Three proposed lower bounds for three attracting masses, 1, 1 and 9

In the 3D continuum (ħ = 1), three particles with masses 1, 1 and 9 have
H = p₁²/2 + p₂²/2 + p₃²/18 − 2/r₁₂ − 5/r₁₃ − 3/r₂₃.
E is the bottom of the spectrum at zero total momentum, with no exchange symmetry imposed.
Test these claims.
(a) The local energy of exp(−r₁₂/2 − 9r₁₃/4 − 1.35r₂₃) is at least its value for a large triangle, where the 1/r terms vanish and no cosine exceeds 1: E ≥ (−1 − 45/4 − 4.05 − 9/2 − 2.7 − 1.35)/4.
(b) The local energy of exp(−r₁₂ − 9r₁₃/2 − 2.7r₂₃) is −16.3 − (9/2)·cos θ₁ − 2.7·cos θ₂ − 1.35·cos θ₃, with θᵢ the angle at i. A triangle's cosines sum to at most 3/2, at 60°, so E ≥ −16.3 − (9/2 + 2.7 + 1.35)/2.
(c) Give the pairs 2/11, 10/11 and 10/11 of their own relative kinetic energy, which divides their ground states by those numbers: E ≥ −1/(2/11) − (45/4)/(10/11) − 4.05/(10/11).

Final and intermediate bounds are rounded outwards (lower ones down, upper ones up) unless marked otherwise, with their coefficients rounded in the safe direction. Gaps come from the printed bounds.

1. A trial state. Any state's mean energy bounds E from above. Put r₁₂ = x + y, r₁₃ = x + z, r₂₃ = y + z, with volume r₁₂r₁₃r₂₃ dx dy dz. For the weight exp(−αx − βy − γz), let Π = αβγ. In units of 1/Π³, the overlap (the integral of 1) is 2(α + β + γ)(αβ + αγ + βγ) − 4Π, and the integral of 1/r₁₂ is 2α²β² + (α + β + γ)Π. By parts, ψ = e^(−F) has ⟨p²⟩ = ⟨∇²F⟩/2. Take ψ = exp(−r₁₂/2 − 3r₁₃ − 2r₂₃).
ψ² has (α, β, γ) = (7, 5, 10), Π = 350 and overlap 2·22·155 − 4·350 = 5420. 1/r₁₂ gives 2·35² + 7700 = 10150, 1/r₁₃ gives 2·70² + 7700 = 17500 and 1/r₂₃ gives 2·50² + 7700 = 12700.
Then p₁² gives (1/2)·10150 + 3·17500 = 57575, p₂² gives (1/2)·10150 + 2·12700 = 30475 and p₃² gives 3·17500 + 2·12700 = 77900. The kinetic energy is (1/2)·57575 + (1/2)·30475 + (1/18)·77900 = 435175/9 and the net attraction is 2·10150 + 5·17500 + 3·12700 = 145900.
Multiplying the exponents by λ gives ⟨H⟩ ≤ 8.9212λ² − 26.918λ. At λ ≈ 1.509, E ≤ −26.918²/(4·8.9212) ≤ −20.30.

2. A bound that holds. Each of these momenta is conjugate to its pair's separation, and is squared using p₁ + p₂ + p₃ = 0:
k₁₂ = p₁/3 − 2p₂/3, k₁₂² = p₁²/3 + 2p₂²/3 − 2p₃²/9
k₁₃ = 0.8p₁ − p₃/5, k₁₃² = 0.8p₁² − 0.16p₂² + p₃²/5
k₂₃ = 0.94p₂ − 0.06p₃, k₂₃² = −0.0564p₁² + 0.94p₂² + 0.06p₃²
The kinetic energy is at least 0.322k₁₂² + 0.518k₁₃² + 0.391k₂₃², term by term:
p₁²: (1/3)·0.322 + 0.8·0.518 − 0.0564·0.391 ≤ 1/2
p₂²: (2/3)·0.322 − 0.16·0.518 + 0.94·0.391 ≤ 1/2
p₃²: −(2/9)·0.322 + 0.2·0.518 + 0.06·0.391 ≤ 1/18
As ak² − g/r ≥ −g²/(4a), E ≥ −(4/0.322 + 25/0.518 + 9/0.391)/4 ≥ −20.93.

3. The claims.
(a) comes to −6.22 (rounded down), and is false: the trial state lies at least 14.08 below it. Those exponents are half the cusp values, so −1/r₁₂ − 5/(2r₁₃) − 3/(2r₂₃) is left over and the local energy has no lower bound.
(b) comes to about −20.57, which the bounds here don't decide. The argument fails. With unequal weights the equilateral triangle isn't the worst: the cosine terms reach 9/2 + 2.7 − 1.35 = 5.85, not 4.275.
(c) comes to −22.33, and is sound. At zero total momentum the pairs' kinetic energies add up to the total with the weights (mᵢ + mⱼ)/11, which are 2/11, 10/11 and 10/11.

Result: −20.93 ≤ E ≤ −20.30. Relative to the trial state's total binding, 20.30, the gaps are 3.1% (shared kinetic energy) and 10.0% (claim (c)).